Temple's inequality by Wick ordering in two dimensions

(a) A particle in two dimensions has H = −∇² + V with V = x²y²/2 + y⁴ + x² + y² (ħ²/2m = 1). E₀ is its lowest energy. Enclose E₀ from the mean and variance of H in a Gaussian.
(b) As in (a), with V = x²y²/2 + y⁴ + 4x² + y².

Bounds are rounded outwards (lower ones down, upper ones up), and energy variances are rounded up. Gaps and percentages come from the rounded numbers as printed.

(a) The ground state is unchanged by every reversal of coordinates that keeps V; let E₁ be the next such level. With V₀ = x² + y²,
  V − V₀ = y⁴ + x²y²/2
V₀'s first such excited state is the one that grows as x² times its Gaussian, at 1 + 1 + 2 + 2 = 6, so E₁ ≥ 6 = ρ. If E₁ ≥ ρ, then (H − E₀)(H − ρ) ≥ 0, so a state of mean energy η < ρ and variance σ² gives Temple's bounds η − σ²/(ρ − η) ≤ E₀ ≤ η.

If a Gaussian φ² gives x the variance α, the Wick powers :x²: = x² − α, :x³: = x³ − 3αx and :x⁴: = x⁴ − 6αx² + 3α² are orthogonal, with ⟨(:xⁿ:)²⟩ = n!αⁿ. Mixed powers are their products. In them, the constant term of Hφ/φ is η and the rest gives σ².

Take φ = e^(−x²/2 − y²), with variances (1/2, 1/4). Then
  Hφ/φ = x²y²/2 + y⁴ − 3y² + 3
    = (1/2):x²y²: + :y⁴: + (1/8):x²: − (5/4):y²: + 5/2
  σ² = (1/2)²(1/16) + (3/32) + (1/8)²(1/2) + (5/4)²(1/8) ≤ 0.313
with 62% of that from :y²:. So η = 5/2 and E₀ ≥ 5/2 − 0.313/(6 − 5/2) = 8437/3500 > 2.410.

Take φ = e^(−x²/2 − 7y²/8), with variances (1/2, 2/7). Then
  Hφ/φ = x²y²/2 + y⁴ − 33y²/16 + 11/4
    = (1/2):x²y²: + :y⁴: + (1/7):x²: − (11/112):y²: + 971/392
  σ² = (1/2)²(4/49) + (384/2401) + (1/7)²(1/2) + (11/112)²(8/49) ≤ 0.193
with 83% of that from :y⁴:. So η = 971/392 and E₀ ≥ 971/392 − 0.193/(6 − 971/392) > 2.422.

So 2.422 ≤ E₀ ≤ 2.478, a gap of 2.3% of the zero-point energy. Numerically (uncertified) E₀ ≈ 2.4635. On the same scale the lower bounds 2.410 and 2.422 miss it by 2.2% and 1.7%, and the upper bounds 2.500 and 2.478 by 1.5% and 0.59%.

(b) With V₀ = 4x² + 4y²,
  V − V₀ = (y² − 3/2)² + x²y²/2 − 9/4
V₀'s first such excited state is the one that grows as x² times its Gaussian, at 2 + 2 + 4 + 4 = 12, so E₁ ≥ 12 − 9/4 = 39/4 = ρ.

Take φ = e^(−x² − y²), with variances (1/4, 1/4). Then
  Hφ/φ = x²y²/2 + y⁴ − 3y² + 4
    = (1/2):x²y²: + :y⁴: + (1/8):x²: − (11/8):y²: + 111/32
  σ² = (1/2)²(1/64) + (3/32) + (1/8)²(1/8) + (11/8)²(1/8) ≤ 0.336
with 70% of that from :y²:. So η = 111/32 and E₀ ≥ 111/32 − 0.336/(39/4 − 111/32) > 3.4152.

Take φ = e^(−x² − 7y²/8), with variances (1/4, 2/7). Then
  Hφ/φ = x²y²/2 + y⁴ − 33y²/16 + 15/4
    = (1/2):x²y²: + :y⁴: + (1/7):x²: − (25/112):y²: + 1349/392
  σ² = (1/2)²(1/49) + (384/2401) + (1/7)²(1/8) + (25/112)²(8/49) ≤ 0.176
with 91% of that from :y⁴:. So η = 1349/392 and E₀ ≥ 1349/392 − 0.176/(39/4 − 1349/392) > 3.4134.

So 3.4152 ≤ E₀ ≤ 3.4414, a gap of 0.76% of the zero-point energy. Numerically (uncertified) E₀ ≈ 3.42958. On the same scale the lower bounds 3.4152 and 3.4134 miss it by 0.42% and 0.47%, and the upper bounds 3.4688 and 3.4414 by 1.1% and 0.34%.